Freezing one spin at a time: a lower bound for the indenyl cation in the Hubbard model

The neutral parent is C₉H₇, with the SMILES [CH]1C=Cc2ccccc21. Its nine carbons, numbered in that order, have one π orbital each, and the 10 bonds are 1–2–…–9, 1–9 and 4–9. The Hamiltonian is H = −t Σ hᵢⱼ + U Σ nᵢ↑nᵢ↓, where hᵢⱼ = Σσ (c†ᵢσ cⱼσ + h.c.) hops along a bond. Here t = 1 and U = 2, so energies are in units of t.

We bound E₀, the lowest energy of this finite lattice model with eight π electrons, from below using only 9×9 matrices.

Bounds are rounded outwards (lower ones down, upper ones up), unless marked “about”. Gaps and percentages come from the printed numbers.

The Hückel levels are −2.323, −1.545, −1.194, −0.729, −0.295, 0.902, 1.295, 1.695 and 2.194, so eight free electrons close a shell below a gap of 0.434. Minimizing the one-body part and the interaction separately gives about −11.58. From above, the best determinant found, which breaks spin symmetry with |n↑ − n↓| up to 0.23, gives −7.965 and a Lanczos vector of spin 0 over 15,876 determinants gives E₀ ≤ −8.521, a correlation energy of 0.556.

Every multiplet has a state with four electrons of each spin. Write H = H↑ + H↓, where H↑ has the up spins' one-body terms and half of the interaction. The down electrons don't move in H↑ (a Falicov–Kimball model), so its minimum is found by freezing them on four atoms, raising those by 1, and filling the lowest four levels. H↓ has the same minimum. There are 126 patterns, in 66 symmetry classes, and all were bounded in interval arithmetic in <0.01 s. These are the lowest eight and the highest two. A bond is cut if just one of its ends holds a frozen electron.

frozen on | equivalent patterns | bonds cut | moving electrons there | energy ≥
{1, 3, 5, 7} | 2 | 8 | 1.00 | −4.5391
{1, 3, 5, 8} | 1 | 8 | 1.04 | −4.5389
{1, 3, 5, 6} | 2 | 6 | 1.05 | −4.5060
{1, 3, 4, 8} | 2 | 7 | 1.01 | −4.5004
{1, 3, 4, 6} | 2 | 7 | 1.01 | −4.4928
{3, 5, 6, 8} | 2 | 6 | 1.02 | −4.4891
{1, 5, 6, 8} | 2 | 6 | 1.04 | −4.4890
{1, 4, 6, 8} | 2 | 9 | 1.05 | −4.4471
{4, 5, 6, 7} | 2 | 3 | 1.38 | −4.1366
{4, 5, 6, 9} | 2 | 4 | 1.39 | −4.1168

With {1, 3, 5, 7} frozen, the filled levels are −2.045, −1.116, −0.842 and −0.535, and the next is 0.368. Before rounding, the filled levels add up to the table's first energy, so E₀ ≥ 2×(−4.5391) = −9.0782. That closes 82% of the distance from −11.58 to the upper bound and leaves 100% of the correlation energy.

Nothing yet makes the frozen and the moving electrons share one density, as the two spins do at Sᶻ = 0 in any multiplet. Adding Σ wᵢ(nᵢ↑ − nᵢ↓) to H↑ and subtracting it from H↓ leaves H unchanged, and keeps the halves mirror images. A moving electron now pays wᵢ and a frozen one −wᵢ. The table gives mean densities per spin and atom for the pattern above, each rounded on its own, and tuned values of w, with w₁ = 0.

equivalent atoms | frozen | moving | trial state | w
1, 3 | 1 | 0.22 | 0.38 | 0
2 | 0 | 0.71 | 0.49 | 0.09
4, 9 | 0 | 0.57 | 0.49 | 0.11
5, 8 | 1/2 | 0.40 | 0.42 | 0.06
6, 7 | 1/2 | 0.46 | 0.46 | 0.07

lowest patterns now | bonds cut | filled levels' sum ≥ | Σw over the pattern | energy ≥
{1, 4, 6, 8} | 9 | −4.1705 | 0.24 | −4.4105
{2, 5, 6, 8} | 6 | −4.1279 | 0.28 | −4.4079
{1, 2, 4, 6} | 7 | −4.1364 | 0.27 | −4.4064
{1, 2, 4, 8} | 7 | −4.1417 | 0.26 | −4.4017
{2, 4, 6, 8} | 9 | −4.0674 | 0.33 | −4.3974
{2, 4, 6, 9} | 8 | −4.0160 | 0.38 | −4.3960

So E₀ ≥ 2×(−4.4105) = −8.8210, and the gap shrinks by 46%, to 54% of the correlation energy. For other U and electron numbers N the same steps give:

U | N | a lowest pattern at w = 0 | bonds cut | E₀ ≥ | with tuned w | E₀ ≤ (determinant)
−4 | 8 | {2, 4, 6, 8} | 9 | −22.153 | −22.043 | −20.259
0.5 | 8 | {1, 3, 5, 8} | 8 | −10.874 | −10.730 | −10.667
4 | 8 | {1, 3, 5, 7} | 8 | −7.469 | −7.233 | −5.387
8 | 8 | {2, 3, 5, 7} | 6 | −5.803 | −5.627 | −3.488
16 | 8 | {2, 3, 5, 7} | 6 | −4.737 | −4.503 | −2.618
2 | 6 | {1, 2, 3} | 2 | −9.075 | −8.743 | −8.095
2 | 10 | {2, 4, 5, 7, 9} | 8 | −7.424 | −7.280 | −6.592